Frustrated array of π junctions on the anisotropic triangular lattice: moment bootstrap

On the infinite anisotropic triangular lattice (parallel chains, joined by zigzag bonds), each site has a phase θ and an integer charge n = −i∂/∂θ. A site has 2 chain bonds and 4 zigzag bonds. With θ_ij = θ_i − θ_j,
H = ½ Σ n_i² + 0.1 Σ_chain cos θ_ij + 0.3 Σ_zigzag cos θ_ij.
Bound the ground-state energy per site, e.

Bounds and proved ranges are rounded outwards (lower ends down, upper ends up). Gaps come from the rounded bounds.

A first lower bound is an uncertainty relation. Let C + iS = −0.1 Σ_chain exp i(θ − θ_j) − 0.3 Σ_zigzag exp i(θ − θ_j) around a site, so that C² + S² ≤ 1.96. For A = n − i(1/2)S, A†A ≥ 0 reads n² ≥ ½C − ¼S². A site's energy is at least ½n² − ½C ≥ (1/8)C² − ¼C − 0.245, so e ≥ −0.37.

Trial states give the upper bounds −0.0747 from a mean-field product with |⟨exp iθ⟩| = 0.68; −0.0852 from a product of clusters of 4 sites.

The bootstrap works with the moments of a large periodic lattice's ground state, which stays a ground state when averaged over the space group, complex conjugation, the global phase and (θ, n) → (−θ, −n). Let 1 be a neighbour of site 0 across a chain bond and 2 be a neighbour across a zigzag bond, with a prime for another such neighbour, and average over the choices. Products are Weyl-ordered. Then
e = ½⟨n²⟩ + 0.1⟨cos(θ₀ − θ₁)⟩ + 0.6⟨cos(θ₀ − θ₂)⟩.
Minimizing this under constraints that the ground state obeys gives a lower bound. For any operators O, the matrix ⟨O†O′⟩ is positive (positivity), and ⟨[H, O]⟩ = 0 (stationarity). As no O can lower the energy, the matrix G(O, O′) = ½⟨O†[H, O′] + O′†[H, O]⟩ is positive too (stability). For example,
⟨[H, n₀ exp i(θ₀ − θ₁)]⟩ = 0.05 + 0.05⟨cos(θ₁ − θ₁′)⟩ + 0.6⟨cos(θ₁ − θ₂)⟩ − ⟨n₀n₁ cos(θ₀ − θ₁)⟩ + ⟨n₀² cos(θ₀ − θ₁)⟩ − 0.05⟨cos(2θ₀ − 2θ₁)⟩ − 0.05⟨cos(2θ₀ − θ₁ − θ₁′)⟩ − 0.6⟨cos(2θ₀ − θ₁ − θ₂)⟩ = 0
⟨[H, n₀ exp i(θ₀ − θ₂)]⟩ = 0.15 + 0.1⟨cos(θ₁ − θ₂)⟩ + 0.45⟨cos(θ₂ − θ₂′)⟩ − ⟨n₀n₂ cos(θ₀ − θ₂)⟩ + ⟨n₀² cos(θ₀ − θ₂)⟩ − 0.15⟨cos(2θ₀ − 2θ₂)⟩ − 0.1⟨cos(2θ₀ − θ₁ − θ₂)⟩ − 0.45⟨cos(2θ₀ − θ₂ − θ₂′)⟩ = 0
G(n, n) = −0.1⟨cos(θ₀ − θ₁)⟩ − 0.6⟨cos(θ₀ − θ₂)⟩
G(exp(iθ), exp(iθ)) = 1/2
G(n exp(iθ), n exp(iθ)) = 1/8 + (3/2)⟨n²⟩ − 0.1⟨cos(θ₀ − θ₁)⟩ − 0.6⟨cos(θ₀ − θ₂)⟩
G(exp(iθ), n exp(iθ)) = 1/4 + ⟨n²⟩

The first rung is positivity for the operators 1, n₀, and n_j and exp ±iθ_0j for the 6 neighbours j of site 0. Later rungs add stationarity and stability, which grow with the moments in use, and these groups of operators (not counting any that the first rung has):
phases (19 operators): exp iθ within two steps
two-step (54 operators): exp iθ_ik for two-step paths ijk that contain site 0
doubles (12 operators): exp 2iθ_ij on bonds at site 0
kicks (38 operators): exp iθ_i times 1, n_i, n_j or exp iθ_ij on the same bonds
currents (24 operators): n_i exp ±iθ_ij there
Each dual certificate is checked in interval arithmetic. Its residual is controlled by a priori bounds from ⟨n²⟩ ≤ 1.5, which holds because e is at most the energy of n = 0.

Each row keeps the earlier constraints. Where there was a choice, the first column shows the gap that each candidate would leave, and the best was taken. Gaps to −0.0852 are relative to the best trial state's gain over the state n = 0, which is 0.0852.
gap if added | added | moments | largest matrix | e ≥ | gap | seconds (other candidates excluded)
– | first rung | 21 | 20 | −0.1819 | 113% | 0.01
phases 113%, two-step 95%, doubles 95%, kicks 63%, currents 64%, stationarity 113%, stability 113% | kicks | 72 | 38 | −0.1389 | 63% | 0.02
phases 60%, two-step 62%, doubles 63%, currents 63%, stationarity 61%, stability 63% | phases | 106 | 50 | −0.1364 | 60% | 0.04
two-step 60%, doubles 60%, currents 60%, stationarity 58%, stability 60% | stationarity | 106 | 50 | −0.1348 | 58% | 0.04
two-step 58%, doubles 58%, currents 58%, stability 56% | stability | 517 | 50 | −0.1328 | 56% | 0.4
two-step 55%, doubles 54%, currents 49% | currents | 517 | 50 | −0.1272 | 49% | 0.5
two-step 45%, doubles 49% | two-step | 847 | 98 | −0.1237 | 45% | 2
– | doubles | 975 | 110 | −0.1224 | 44% | 2
The last rung has 94 stationarity equations. Its gap is 53% without currents, 49% without two-step, 46% without stability, 46% without stationarity, 45% without doubles and still 44% without phases or without kicks.

Some optimal moments of the first and last rungs follow. They are uncertified, and quantities at an optimum use their unrounded values. Extremizing a moment on the last rung, with the energy held below the best trial state's, proves a range for it. A dash marks a first-rung moment that isn't in e.
moment | first rung | last rung | proved range
⟨n²⟩ | 0.20 | 0.27 | 0.10 to 0.44
⟨cos(θ₀ − θ₁)⟩ | 0.43 | 0.39 | −0.19 to 0.56
⟨cos(θ₀ − θ₂)⟩ | −0.54 | −0.49 | −0.60 to −0.22
⟨n₀n₁⟩ | – | 0.002 | −0.13 to 0.13
⟨cos(2θ₀ − 2θ₁)⟩ | – | 0.02 | −0.18 to 0.17
At the last optimum, G(exp(iθ), n exp(iθ))² ≤ G(exp(iθ), exp(iθ)) G(n exp(iθ), n exp(iθ)) reads 0.516² ≤ 0.500 × 0.780. In all, −0.1224 ≤ e ≤ −0.0852. Fitted to the last rung's moments, the operator A ≈ n₀ − 0.018i Σ_chain sin θ_0j + 0.27i Σ_zigzag sin θ_0j + 0.0098i Σ_chain sin 2θ_0j + 0.036i Σ_zigzag sin 2θ_0j has ⟨A†A⟩ = 0.0016 before rounding, against 0.27 for its first term alone, so its square is a nearly tight constraint.

With kicks, phases, stationarity, stability and currents added, at other Josephson couplings:
factor | e ≥ | trial state's e | ⟨n²⟩
1/4 | −0.0063 | −0.0028 | 0.008 to 0.036
1/2 | −0.029 | −0.011 | 0.02 to 0.19
2 | −0.426 | −0.375 | 0.37 to 0.66
4 | −1.149 | −1.086 | 0.68 to 0.92